Temple and Schur bounds for Fe₃ as a sulfide-bridged triangle

Sites 1, 3 are Fe²⁺ (s = 2); site 2 is Fe³⁺ (s = 5/2). H = Σ J Sᵢ·Sⱼ over 3 bonds (model values, cm⁻¹):
J = 300 on 2–3
J = 280 on 1–2
J = 100 on 1–3
Bound E(S), the lowest energy of total spin S, and find the ground state's spin.

Bounds are rounded outwards (lower ones down, upper ones up), and the squared elements w and the terms of Schur's sum are rounded up. Errors and differences come from the printed numbers.

With S(…) summing spins, H is H₀ = 100 S₁·S₃ + 280 S(1,3)·S₂ plus V = 20 S₂·S₃. If S(1,3) has spin a, H₀ has Kambe's levels ε = −90 a(a+1) + 140 S(S+1) − 1825. Also 20 S₂·S₃ ≥ −20×2×(5/2 + 1) = −140.

By Weyl, a sector's nth level is at least its nth ε − 140; ρ is this bound for n = 2. Its first Kambe state has ⟨H⟩ = η ≥ E, where each bond of V adds J × projection factors × the dot product of the groups it joins. V's squared elements w to other states follow from 6j symbols, and only nonzero ones are listed. Temple gives E ≥ η − Σw/(ρ − η) if η < ρ. The Schur complement gives E ≥ L if L < ρ and Σ w/(ε − 140 − L) ≤ η − L.

S = 3/2, 4 multiplets: a = 4 at ε = −3100, 3 at −2380, 2 at −1840, 1 at −1480.
  η = −3100 + 20×(1/2)×(−25/2) = −3225, and ρ = −2520.
  To a = 3 at −2380: w = 20²×135/112 < 482.2
  Temple: E ≥ −3225 − 482.2/705 ≥ −3225.684.
  Schur: L = −3225.684 works, as 482.2/705.684 ≤ 0.6834 ≤ 0.684.

S = 1/2, 2 multiplets: a = 3 at ε = −2800, 2 at −2260.
  η = −2800 + 20×(1/2)×(−10) = −2900, and ρ = −2400.
  To a = 2 at −2260: w = 20²×1 = 400
  Temple: E ≥ −2900 − 400/500 ≥ −2900.800.
  Schur: L = −2900.799 works, as 400/500.799 ≤ 0.7988 ≤ 0.799.

Diagonalization certifies −3225.63479 ≤ E(3/2) ≤ −3225.63478. Errors from that upper end, relative to η − E ≈ −3225 + 3225.63478 = 0.63478, with Schur and Ritz keeping the lowest Kambe states exactly:
  Weyl: ≥ −3240 (2263%)
  Temple: ≥ −3225.684 (7.8%)
  1 state: ≥ −3225.684 (7.8%), ≤ −3225 (100%)
  2 states: ≥ −3225.63485 (0.011%), ≤ −3225.63386 (0.14%)
Second-order perturbation theory, −3225 − 482.2/720 ≈ −3225.670, is too low by 5.5% of η − E.

For other spins Weyl gives E(5/2) ≥ −2540 from a = 4, E(7/2) ≥ −1560 from a = 4, E(9/2) ≥ −300 from a = 4, and no less for the rest. So S = 3/2 is lowest, by between −2900.799 + 3225.63478 = 324.83578 and −2900 + 3225.63479 = 325.63479 cm⁻¹.